Building a superpotential for a power plus a logarithm in two dimensions, one function at a time

In the continuum in two dimensions, H = −∇² + V(r) (ħ = 1, mass ½), with V(r) = r² + 15 ln r. Bound the lowest level E with m = 0 and with |m| = 1 by factorizing H. Errors are relative to the kinetic energy.

Bounds are rounded outwards (lower ones down, upper ones up). Errors come from the printed numbers, unless stated otherwise.

For m = 0 and any φ(r), let A = d/dr − 1/(2r) + φ. On reduced radial functions H = A†A + L, where L = V + φ′ + φ/r − φ², so E ≥ inf L (Barta), as A†A ≥ 0. If the solution of Au = 0 has a finite norm and energy, it gives the upper bound ⟨L⟩. Maximizing inf L is a convex problem. Of 33 candidate terms, each step adds the one that does best and can be rounded and proved in interval arithmetic, with near ties going to the shorter formula. A few of the others, picked by rank, are compared with it, using unrounded and uncertified optima. The tables give each step's bounds, L at a few radii, and the time to round and prove the lower bound. Errors are measured from the middle of the node count's interval.

1. Alone, √(0.2 + r) leaves an error of 47%. Using a constant instead would make it 1.6 times as large, and using 1/(1 + r) instead would make it 2.2 times as large. With φ = 3.6√(0.2 + r), L = −2.592 − 12.96r + r² + 3.6√(0.2 + r)/r + 15 ln r + 1.8/√(0.2 + r) ≥ −15.84, tightest at r ≈ 0.13 and 5.2. Here u = √r exp(−2.4(0.2 + r)^(3/2)).
2. Adding r e^(−2r) removes 77% of the error. That gain would be 97% as large with r/(0.25 + r²), 19% with a constant and under 1% with 1/√r. With φ = 1.7√(0.2 + r) + 9.1r e^(−2r), L = −0.578 − 2.89r + r² + 1.7√(0.2 + r)/r + 15 ln r + 0.85/√(0.2 + r) − 30.94r√(0.2 + r)e^(−2r) + 18.2e^(−2r) − 18.2r e^(−2r) − 82.81r²e^(−4r) ≥ −13.09, tightest at r ≈ 0.088 and 0.34. Here u = √r exp(−17(0.2 + r)^(3/2)/15 + 2.275e^(−2r) + 4.55r e^(−2r)).
3. Adding 1/(0.1 + r) removes 76% of the error. That gain would be 84% as large with r e^(−4r²), 33% with r/√(1 + r²) and under 1% with 1/√r. With φ = 3.51√(0.2 + r) + 3.6r e^(−2r) − 0.122/(0.1 + r), φ′ = 1.755/√(0.2 + r) + 3.6(1 − 2r)e^(−2r) + 12.2/(1 + 10r)² and L ≥ −12.47, tightest at r ≈ 0.085 and 0.45.
4. Adding r removes 85% of the error. That gain would be 75% as large with r/(0.25 + r²). With φ = 4.3√(0.2 + r) + 1.7r e^(−2r) − 0.1755/(0.1 + r) − 0.427r, φ′ = 2.15/√(0.2 + r) + 1.7(1 − 2r)e^(−2r) + 17.55/(1 + 10r)² − 0.427 and L ≥ −12.299, tightest at r ≈ 0.029, 0.18 and 0.48.

A validated node count gives −12.26906 < E < −12.26905, with a kinetic energy near 7.64.
step | lower | error | upper | error | L(0.02) | L(0.13) | L(0.29) | L(0.52) | L(1) | time
1 | −15.84 | 47% | −12.14 | 1.7% | 26.73 | −15.82 | −13.57 | −10.87 | −8.97 | 30 ms
2 | −13.09 | 11% | −12.12 | 2.0% | −0.81 | −12.95 | −13.05 | −12.38 | −5.93 | 30 ms
3 | −12.47 | 2.6% | −12.2673 | 0.023% | −8.69 | −12.38 | −12.36 | −12.44 | −11.38 | 50 ms
4 | −12.299 | 0.39% | u ∉ L² | – | −12.177 | −12.287 | −12.290 | −12.297 | −12.152 | 80 ms

Refitting without one term multiplies the final unrounded error by 39 (√(0.2 + r)), 6.4 (r e^(−2r)), 22 (1/(0.1 + r)) and 6.6 (r). At step 4 the dual optimum (uncertified), the lowest-energy distribution that these terms can't rule out, puts probabilities 0.043, 0.508, 0.444 and 0.005 at r ≈ 0.0276, 0.182, 0.483 and 2.55. Its ⟨r⟩ ≈ 0.321 and ⟨V⟩ ≈ −19.9 compare with the true 0.323 and −19.9.

For |m| = 1, L = V + φ′ + 3φ/r − φ².

1. Alone, √(0.2 + r) leaves an error of 5.6%. Using √r instead would make it 3.6 times as large, and using a constant instead would make it 5.1 times as large. With φ = 3.13√(0.2 + r), L = −1.95938 − 9.7969r + r² + 9.39√(0.2 + r)/r + 15 ln r + 1.565/√(0.2 + r) ≥ 0.57, tightest at r ≈ 0.52 and 2.9. Here u = r^(3/2) exp(−313(0.2 + r)^(3/2)/150).
2. Adding e^(−5r) removes 77% of the error. That gain would be 76% as large with r/√(1 + r²). With φ = 3.11√(0.2 + r) − 1.15e^(−5r), L = −1.93442 − 9.6721r + r² + 9.33√(0.2 + r)/r + 15 ln r + 1.555/√(0.2 + r) + 7.153√(0.2 + r)e^(−5r) − 3.45e^(−5r)/r + 5.75e^(−5r) − 1.3225e^(−10r) ≥ 0.92, tightest at r ≈ 0.59. Here u = r^(3/2) exp(−311(0.2 + r)^(3/2)/150 − 0.23e^(−5r)).
3. Adding r/√(1 + r²) removes 87% of the error. That gain would be 99.7% as large with r e^(−0.25r²). With φ = 2.78√(0.2 + r) − 0.866e^(−5r) + 0.5463r/√(1 + r²), φ′ = 1.39/√(0.2 + r) + 4.33e^(−5r) + 0.5463/(1 + r²)^(3/2) and L ≥ 1.009, tightest at r ≈ 0.23, 0.52 and 1.7.

A validated node count gives 1.0218547 < E < 1.0218548, with a kinetic energy near 8.02.
step | lower | error | upper | error | L(0.1) | L(0.38) | L(0.63) | L(0.95) | L(2) | time
1 | 0.57 | 5.6% | 1.047 | 0.31% | 16.82 | 0.82 | 0.63 | 0.93 | 0.86 | 10 ms
2 | 0.92 | 1.3% | 1.02215 | 0.0037% | 0.96 | 1.05 | 0.93 | 1.08 | 1.09 | 30 ms
3 | 1.009 | 0.16% | 1.021877 | 0.00028% | 1.620 | 1.014 | 1.013 | 1.031 | 1.031 | 70 ms

At step 3 the dual optimum (uncertified), the lowest-energy distribution that these terms can't rule out, puts probabilities 0.120, 0.702 and 0.178 at r ≈ 0.218, 0.531 and 1.71. Its ⟨r⟩ ≈ 0.703 and ⟨V⟩ ≈ −7.25 compare with the true 0.665 and −7.00.

These factorizations alone put the excitation energy between 13.276 and 13.321.